Moment hierarchy for the spin-1/2 Heisenberg model on the doubly decorated face-centred cubic lattice, J = (1, 1)

Spins 1/2 sit on the infinite face-centred cubic lattice with two extra sites in a row on every bond. Its 3D cell has 13 sites (A, B1 to B12), and B11(−1,0,−1) is B11 shifted by (−1,0,−1) cells. Each cell's 18 bonds form two symmetry classes:
class 1, J₁ = 1: A–B1, A–B2, A–B3, A–B4, A–B5, A–B6, A–B7, A–B8, A–B9, A–B10, A–B11(−1,0,−1), A–B12 (making twelve-arm stars)
class 2, J₂ = 1: B1–B2(0,1,1), B3–B11, B4–B8(1,−1,0), B5–B12(0,0,1), B6–B7(0,−1,0), B9–B10(−1,0,0) (making dimers)
H = Σ J Sᵢ·Sⱼ counts each bond once, with ħ = 1. Bound the ground-state energy per site, e.

Bounds and proved ranges are rounded outwards (lower ends down, upper ends up). Gaps and percentages come from the printed numbers.

Let c₁, c₂ be the means of ⟨S·S⟩ over each class. Then e = (12/13)c₁ + (6/13)c₂. Squares give a first bound. Their four-spin terms cancel by S×S = iS, and an unbonded pair is given its extreme S·S.
Let S be A's spin, and L₁ the sum over B1, B2, B3, B4, B5, B6, B7, B8, B9, B10, B11(−1,0,−1), B12. For U = −7S − 0.5 L₁ + iS×L₁ and V = 3.5 + S·L₁,
  0 ≤ U†·U + V² = 49 + 26S·L₁ + L₁².
On average S·L₁ = 12c₁ and L₁² ≤ 42, so 312c₁ ≥ −91.
Let S be B1's spin, and L₁ the spin of A and L₂ the spin of B2(0,1,1). For U = −1.7 S − 0.3 L₁ − 0.5 L₂ + iS×(0.5 L₁ + L₂) and V = 0.8 + S·(0.5 L₁ + L₂),
  0 ≤ U†·U + V² = 2.8075 + 2.97 S·L₁ + 4.7 S·L₂ + 0.2775 L₁² + 1.05 L₁·L₂ + L₂².
On average S·L₁ = c₁, S·L₂ = c₂, L₁² = 0.75, L₁·L₂ ≤ 0.25 and L₂² = 0.75, so 2.97 c₁ + 4.7 c₂ ≥ −4.028125.
Multiplying by 0.002024 and 0.0982 and adding gives e ≥ −0.57975 + R, with the remainder R = −0.00007 c₁ − 0.000002 c₂ (rounded away from zero). Since c₁ ≤ 1/4 and c₂ ≤ 1/4, R ≥ −0.00002. So e ≥ −0.5798.

Any state bounds e from above. These repeat a unit along the given cell vectors, perhaps with commuting or disjoint gates on top, so that interval arithmetic can evaluate them on the infinite lattice.
optimized unit | repeated by | e ≤
26 unentangled spins | (1,0,0) (1,−1,1) (0,1,1) | −0.2884
26 spins with 36 commuting gates exp(−iθSᶻSᶻ), one a bond, in local axes | (1,0,0) (1,−1,1) (0,1,1) | −0.4404
one 14-site and one 12-site cluster | (1,0,0) (1,−1,1) (0,1,1) | −0.4317
one 14-site and one 12-site cluster joined by two 4-site and one 2-site gate | (1,0,0) (1,−1,1) (0,1,1) | −0.4470

The matrix ⟨P†Q⟩ over any list of operators is positive semidefinite in every state. A ground state averaged over symmetries keeps its energy, so entries can be equated under translations and 48 point operations, and many vanish or coincide by spin symmetries and time reversal. Optimizing over the remaining entries, or moments, is a semidefinite program, whose dual certificate is verified in interval arithmetic. Lists are centred on A and B1, with 1 included, and reach is the sum of an operator's sites' distances from the centre, in bonds. For example, with A, B1, B2 as sites 0 to 2, the matrix's real part, summed over components, includes
P \ Q | S₀ | S₁ | S₂ | iS₀×S₁ | iS₀×S₂
S₀ | 3/4 | c₁ | c₁ | −c₁ | −c₁
S₁ | c₁ | 3/4 | ⟨S₁·S₂⟩ | c₁ | 0
S₂ | c₁ | ⟨S₁·S₂⟩ | 3/4 | 0 | c₁
iS₀×S₁ | −c₁ | c₁ | 0 | 3/8 − (1/2)c₁ | (1/2)⟨S₁·S₂⟩
iS₀×S₂ | −c₁ | 0 | c₁ | (1/2)⟨S₁·S₂⟩ | 3/8 − (1/2)c₁

rung | operators added (how many at each centre) | moments | e ≥ | relative gap to −0.4470 | uncertified c₁, c₂ | seconds
1 | Sᵢ to reach 1 (13+3) | 7 | −1.0385 | 132% | −0.75, −0.75 | <0.1
2 | Sᵢ to reach 3 (37+37) | 69 | −0.9523 | 113% | −0.69, −0.69 | <0.1
3 | Sᵢ·Sⱼ on bonds to reach 8 (192+62) | 280 | −0.6814 | 52% | −0.42, −0.64 | 0.9
4 | Sᵢ×Sⱼ on bonds to reach 5 (36+36) | 418 | −0.5083 | 14% | −0.24, −0.61 | 1
5 | rank-2 SᵢSⱼ on bonds to reach 5 (36+36) | 418 | −0.5083 | 14% | −0.24, −0.61 | 1
6 | products of spins two steps apart to reach 2 (234+39) | 1042 | −0.4948 | 11% | −0.21, −0.65 | 5
7 | Sᵢ to reach 4 (169+59); Sᵢ·Sⱼ on bonds to reach 10 (276+206); rank-2 SᵢSⱼ on bonds to reach 10 (276+206); three-spin products to reach 5 (312+272) | 4227 | −0.4885 | 9.3% | −0.21, −0.64 | 90
Rank 2 is the symmetric traceless part of the tensor product, and pairs two steps apart get all three products. Three-spin products live on connected triples, as Sᵢ(Sⱼ·Sₖ) and Sᵢ·(Sⱼ×Sₖ). The levels of a two-arm star require c₁ + c₂ ≥ −1, but rungs 1, 2 and 3 have −1.50, −1.38 and −1.06. Rung 4 has −0.85.

Starting from rung 6's −0.4948, each group of operators is either dropped or extended by one shell, and the extensions' gains were used to choose rung 7:
operators | e ≥ if dropped | next reach (how many) | moments | e ≥ if extended
Sᵢ | −0.5100 | 4 (169+59) | 1130 | −0.4929
Sᵢ·Sⱼ on bonds | −0.4951 | 9 (276+186) | 1361 | −0.4948
Sᵢ×Sⱼ on bonds | −0.5023 | 7 (168+58) | 1718 | −0.4934
rank-2 SᵢSⱼ on bonds | −0.4948 | 7 (168+58) | 1718 | −0.4948
products of spins two steps apart | −0.5083 | 4 (270+270) | 2362 | −0.4944
three-spin products | absent | 2 (264+4) | 1089 | −0.4918
Dropping Sᵢ costs most, 0.0152 or 32% of that rung's gap. Of the extensions that were run, that of three-spin products gains most, 0.003 or 6.3% of that rung's gap. Adding Sᵢ·Sⱼ on bonds gained 0.2709 at first, but only 0.0003 of that is lost by dropping them now.

Rung 7 raises the −0.5798 worked out above to −0.4885, with a separate certificate that isn't printed. So −0.4885 ≤ e ≤ −0.4470, which is 0.1586 to 0.2001 below the unentangled state's −0.2884. Diagonalizing 13 sites with periods (1,0,0) (0,1,0) (0,0,1) gives an uncertified −0.3462, which the upper bound rules out for the infinite lattice. Minimizing and maximizing a mean under rung 6 and e ≤ −0.4470 bounds it too.
symmetry-averaged mean | rung 7, uncertified | best trial state | proved range
c₁ | −0.208 | −0.162 | −0.272 to −0.122
c₂ | −0.641 | −0.645 | −0.725 to −0.426
S·S on A–B11 (2 steps) | 0.141 | not run | 0.030 to 0.208
S·S on A–A(1,0,0) (3 steps) | −0.077 | not run | ≥ −0.215
S·S on A–B1(0,−1,0) (4 steps) | 0.017 | not run | −0.107 to 0.106
S·S on A–B1(1,0,0) (4 steps) | 0.077 | not run | ≥ −0.284

At other values of J₂, rung 6 and a state with commuting gates, its repeating unit and angles chosen afresh for each row, give these bounds, beside the rung's uncertified means:
J₂ | e ≥ | e ≤ | relative gap | c₁ | c₂ | S·S on A–B11
0.25 | −0.3000 | −0.2829 | 6.0% | −0.28 | −0.38 | 0.16
0.5 | −0.3540 | −0.3053 | 16% | −0.25 | −0.54 | 0.15
0.75 | −0.4212 | −0.3697 | 14% | −0.22 | −0.62 | 0.14
1.25 | −0.5714 | −0.5148 | 11% | −0.20 | −0.67 | 0.13
1.5 | −0.6494 | −0.5917 | 9.8% | −0.19 | −0.68 | 0.13
2 | −0.8074 | −0.7507 | 7.6% | −0.19 | −0.69 | 0.13